Bazley's bounds for two particles in a one-dimensional trap, with Rydberg-dressed repulsion

Two particles in ℝ have H = ½(p₁² + p₂² + r₁² + r₂²) + V in oscillator units, with V = 8/(1 + r⁶) at distance r. E is the lowest level with even relative parity (as for bosons) and an unexcited centre of mass.

Bounds are rounded outwards (lower ones down, upper ones up). Gaps come from the printed numbers.

Write the state as f(r) times the free exp(−r²/4). On f, H = 1 + K + V, and means ⟨…⟩ have the weight exp(−r²/2). Here Krᵏ = k rᵏ − k(k − 1) rᵏ⁻², so Kr² = −2 + 2r². ⟨Krᵏ⟩ = 0 gives ⟨r²⟩ = 1, ⟨r⁴⟩ = 3, ⟨r⁶⟩ = 15, ⟨r⁸⟩ = 105 and ⟨r¹⁰⟩ = 945.

K has eigenfunctions f₀ = 1 and f₁ = 1 − r², at 0 and 2, and ⟨f₁²⟩ = ⟨1 − 2r² + r⁴⟩ = 1 − 2 + 3 = 2. If P projects on the first n, Schwarz's inequality gives Bazley's V ≥ P(PV⁻¹P)⁻¹P. K plus this smaller operator is an n × n matrix with all other levels untouched, so its levels are lower bounds. V⁻¹ = (1 + r⁶)/8 needs
⟨f₀|1 + r⁶|f₀⟩ = ⟨1 + r⁶⟩ = 1 + 15 = 16
⟨f₀|1 + r⁶|f₁⟩ = ⟨1 − r² + r⁶ − r⁸⟩ = 1 − 1 + 15 − 105 = −90
⟨f₁|1 + r⁶|f₁⟩ = ⟨1 − 2r² + r⁴ + r⁶ − 2r⁸ + r¹⁰⟩ = 752.
Normalized, V⁻¹ ≈ [[2.000, −7.955], [−7.955, 47.00]], which is inverted before rounding.
n = 1 gives the level 8/16 ≈ 0.500 < 2, so E − 1 ≥ 0.500.
For n = 2, inverting and adding K gives [[1.530, 0.259], [0.259, 2.065]], with lowest eigenvalue 1.7975 − √(0.2675² + 0.259²) ≈ 1.425 < 4, so E − 1 ≥ 1.425.

Rayleigh–Ritz in the same functions gives upper bounds. Here are the bounds on E − 1, with gaps relative to V's shift of this level, about 1.84.
n | lower | upper | gap
1 | 0.500 | 5.448 | 269%
2 | 1.425 | 1.897 | 26%
4 | 1.733 | 1.861 | 7.0%
8 | 1.759 | 1.840 | 4.4%
16 | 1.8302 | 1.8373 | 0.39%
32 | 1.8359 | 1.8372 | 0.071%
Inner projections and Rayleigh–Ritz on 24 powers of r, odd ones included (0.34 s), give 1.837076 ≤ E − 1 ≤ 1.837134. Altogether 2.837076 ≤ E ≤ 2.837134.